Weighted cluster bounds for the Hubbard model on the triangular necklace at n = 13/9

Spin-½ electrons move on an infinite one-dimensional lattice with sites A, B and C in each cell. Each cell's bonds, with the far end's cell offset in brackets, are of three types:
  α (in triangles): A–B, A–C, with t = 1
  β (in triangles): B–C, with t = 1
  γ (backbone): A–A(1), with t = 0.25
Coordination numbers are 4 for A, and 2 for B and C.

  H = −Σ_bonds t T_ij + Σ_sites U d_i,

with T_ij = Σ_σ (c†_iσ c_jσ + h.c.), n_i = n_i↑ + n_i↓ and d_i = n_i↑ n_i↓. Here U = 10. There are n = 13/9 electrons per site, or 13/3 per cell, and e is the ground-state energy per site. How well do clusters of 2 to 8 sites, and stars, bound e from below?

Bounds are rounded outwards (lower ones down, upper ones up), and levels are rounded down unless marked “about”. Unless stated otherwise, gaps and percentages come from the printed numbers.

Single bonds. Sharing each site's terms equally among its bonds writes H − μ Σ n_i, with μ = 9.8, as a sum of two-site operators h.
  α, 2 per cell (1 = A, 2 = B): h = −T_12 + 2.5 d_1 + 5 d_2 − 2.45 n_1 − 4.9 n_2. With N = 0 to 4 electrons the lowest levels are 0, −5.2564, −8.2677, −7.275 − 0.025√1601 ≥ −8.2754 and −7.2.
  β, 1 per cell (1 = B, 2 = C): h = −T_12 + 5(d_1 + d_2) − 4.9(n_1 + n_2). The levels are 0, −5.9, −7.3 − 0.5√41 ≥ −10.5016, −10.7 and −9.6.
  γ, 1 per cell (1 = A, 2 = A): h = −0.25 T_12 + 2.5(d_1 + d_2) − 2.45(n_1 + n_2). The levels are 0, −2.7, −3.65 − 0.25√29 ≥ −4.9963, −5.1 and −4.8.
A cell has ⟨Σ n_i⟩ = 13/3, so e ≥ [2 × (−8.2754) − 10.7 − 5.1 + 9.8 × 13/3]/3 ≥ 3.3719.

Stars. Give each site its own terms, with μ = 10, and half of each of its bonds. Its neighbours then enter through a single orbital 2, with hopping ½√(Σt²).
  A: Σt² = 2 × 1² + 2 × 0.25², so h = −√0.53125 T_12 + 10 d_1 − 10 n_1, with lowest levels 0, −5 − 0.125√1634 ≥ −10.0529, −11.0799, −10 − 0.125√34 ≥ −10.7289 and −10 for N = 0 to 4.
  B and C: Σt² = 2 × 1², so h = −√0.5 T_12 + 10 d_1 − 10 n_1, with lowest levels 0, −5 − 0.5√102 ≥ −10.0498, −11.0463, −10 − 0.5√2 ≥ −10.7072 and −10 for N = 0 to 4.
So e ≥ [−11.0799 + 2 × (−11.0463) + 10 × 13/3]/3 ≥ 3.3869.

Upper bounds come from trial states. Uncorrelated sites, filled at random so as to minimize just the on-site terms, have energy 40/9. A Hartree–Fock state (local spins up to 0.30, a net spin of 0.28 per site) gives e ≤ 3.85672. Matrix-product states of bond dimension 16 and 40 give e ≤ 3.85676 and 3.85671, the last with Sᶻ = 5/6 per cell. A gap is the distance from a lower bound to 3.85671, relative to the energy 40/9 − 3.85671 ≈ 0.58773 gained over the uncorrelated sites.

Anderson's clusters. Averaging a ground state over the lattice's symmetries keeps its energy and gives equivalent terms equal means. The equivalent sites are B ~ C. So if a cluster operator h has the same total coefficient, for each type of term, as one cell of H − μ Σ n_i, then 3e − (13/3)μ = ⟨h⟩, which is at least the lowest level λ of h over all sectors of particle number and Sᶻ. Each bound has its own best μ, and a cluster's means refer to a mixture of the lowest states of h with the right density. Several clusters (I, II, …) may share h, and then their λ add. In equal sharing, each of them counts once for every symmetric copy that it has per cell. The table gives the lower bound on e when each total is shared equally, and when the shares are optimized. Sites are named by position, so B1 is site B of cell 1.
row | sites | shape | bonds | largest sector | equal weights | optimized | gap | seconds
(a) | A0 B0 C0; A0 B0 A1 | triangle; path | 2α 1β; 1α 1γ | 9 | 3.57393 | 3.81401 | 7.3% | 0.2
(b) | A0 B0 C0 A1 | triangle, one dangling site | 2α 1β 1γ | 36 | 3.76421 | 3.82860 | 4.8% | <0.1
(c) | A0 B0 C0 A1 B1 | triangle, two dangling sites | 3α 1β 1γ | 100 | 3.71889 | 3.82858 | 4.8% | 0.2
(d) | A0 A1 B1 C1 A2 | triangle, two dangling sites | 2α 1β 2γ | 100 | 3.76706 | 3.84315 | 2.3% | 0.1
(e) | A0 B0 C0 A1 B1 C1 | two triangles | 4α 2β 1γ | 400 | 3.84464 | 3.84464 | 2.1% | 0.2
(f) | A0 B0 C0 A1 B1 C1 A2 | two triangles, one dangling site | 4α 2β 2γ | 1225 | 3.79873 | 3.84842 | 1.4% | 2
(g) | A0 B0 C0 A1 B1 C1 A2 B2 | two triangles, two dangling sites | 5α 2β 2γ | 4900 | 3.77512 | 3.84844 | 1.4% | 7
(h) | A0 A1 B1 C1 A2 B2 C2 A3 | two triangles, two dangling sites | 4α 2β 3γ | 4900 | 3.76894 | 3.85043 | 1.1% | 5
With equal weights (c), (f), (g) and (h) each lose to some smaller cluster. Optimized, (f) with 7 sites beats every equal-weight row.

Number the sites as listed, from 1. Row (a) has bonds α 12 13, β 23 in I and α 12, γ 13 in II. Its optimized weights, at μ = 11, round to
  h on I = −1.89(T_12 + T_13)/2 − T_23 + 0.32(d_2 + d_3)/2 − 0.89 n_1 − 2.32(n_2 + n_3)/2.
  h on II = −0.11 T_12 − 0.25 T_13 + 6.74 d_1 + 3.26 d_3 + 19.68 d_2 − 6.8 n_1 − 3.31 n_3 − 19.68 n_2.
With 0, 1, 2, … electrons the lowest levels are about 0.00, −3.00, −5.97, −6.073, −6.104, −6.102, −6.100 on I; 0.00, −19.68, −26.50, −29.85, −30.123, −30.123, −29.90 on II. The proved minima give e ≥ [−6.10384 − 30.12318 + 11 × 13/3]/3 ≥ 3.81321. A separate certificate, not shown, has less rounded coefficients, and its own minima over all particle numbers give 3.81401.

Row (b) has bonds α 12 13, β 23, γ 14. Its optimized weights, at μ = 10.7, round to
  h = −2(T_12 + T_13)/2 − T_23 − 0.25 T_14 + 5.54 d_1 + 4.46 d_4 + 20(d_2 + d_3)/2 − 6.36 n_1 − 4.34 n_4 − 21.4(n_2 + n_3)/2.
The levels are about 0.00, −12.05, −22.47, −28.61, −32.94, −34.881, −34.881, −34.58, −34.20. The proved minimum gives e ≥ [−34.88140 + 10.7 × 13/3]/3 ≥ 3.82842. A separate certificate with less rounded coefficients gives 3.82860.

Row (d) has bonds α 23 24, β 34, γ 12 25. Its optimized weights, at μ = 10.89, round to
  h = −2(T_23 + T_24)/2 − T_34 − 0.25(T_12 + T_25)/2 + 6.33(d_1 + d_5)/2 + 3.67 d_2 + 20(d_3 + d_4)/2 − 6.32(n_1 + n_5)/2 − 4.57 n_2 − 21.78(n_3 + n_4)/2.
The levels are about 0.00, −12.15, −22.64, −27.44, −30.61, −33.77, −35.59, −35.663, −35.658, −35.55, −35.34. The proved minimum gives e ≥ [−35.66266 + 10.89 × 13/3]/3 ≥ 3.84244. A separate certificate with less rounded coefficients gives 3.84315.

Row (h) has bonds α 23 24 56 57, β 34 67, γ 12 25 58. In its certificate, at μ = 10.815, h is the sum over rows of the coefficient times the average of the operators.
operators | equal share | mean at equal shares (uncertified) | optimized coefficient, rounded
T_ij on γ bonds, total −0.25:
  T_12, T_58 | 2/3 | 0.22 | −0.082
  T_25 | 1/3 | 0.20 | −0.168
d_i on A, total 10:
  d_1, d_8 | 1/2 | 0.97 | 1.514
  d_2, d_5 | 1/2 | 0.34 | 8.486
n_i on A, total −10.815:
  n_1, n_8 | 1/2 | 1.97 | −1.504
  n_2, n_5 | 1/2 | 1.34 | −9.311
The terms that leave no choice add −2(T_23 + T_24 + T_56 + T_57)/4 − (T_34 + T_67)/2 + 20(d_3 + d_4 + d_6 + d_7)/4 − 21.63(n_3 + n_4 + n_6 + n_7)/4.
The levels are about 0.00, −6.26, −12.46, −17.99, −23.46, −27.60, −31.59, −32.76, −33.79, −34.54, −35.291, −35.314, −35.314, −35.286, −35.19, −35.10, −34.89. The proved minimum gives e ≥ [−35.31397 + 10.815 × 13/3]/3 ≥ 3.85034. A separate certificate with less rounded coefficients gives 3.85043. Equal weights let ⟨n_1⟩ exceed ⟨n_2⟩ by 0.63, and the optimum brings both to about 1.54.

Reweighting (h) gains 0.08149, or 93% of its gap at equal weights. By the unrounded bounds of separate runs, reweighting only n_i gives 93% of that gain, only d_i gives 93% and only T_ij gives under 1%. Reweighting all but n_i gives 99%, all but d_i gives 99% and all but T_ij gives 93%.

The gap 0.00628 of (h) splits among the terms of H by the difference of their uncertified means:
term | coefficient per site | mean in the bound | in the best trial state | part of the gap
T_ij on α bonds | −2/3 | 0.43298 | 0.43286 | 0.0001
T_ij on β bonds | −1/3 | 0.79537 | 0.79649 | −0.0004
T_ij on γ bonds | −1/12 | 0.49086 | 0.40404 | 0.0072
d_i on A | 10/3 | 0.53814 | 0.53684 | −0.0043
d_i on B and C | 20/3 | 0.39770 | 0.39825 | 0.0037

Result: 3.85043 ≤ e ≤ 3.85671, a gap of 1.1%. The lower bound comes from the separate certificate for row (h).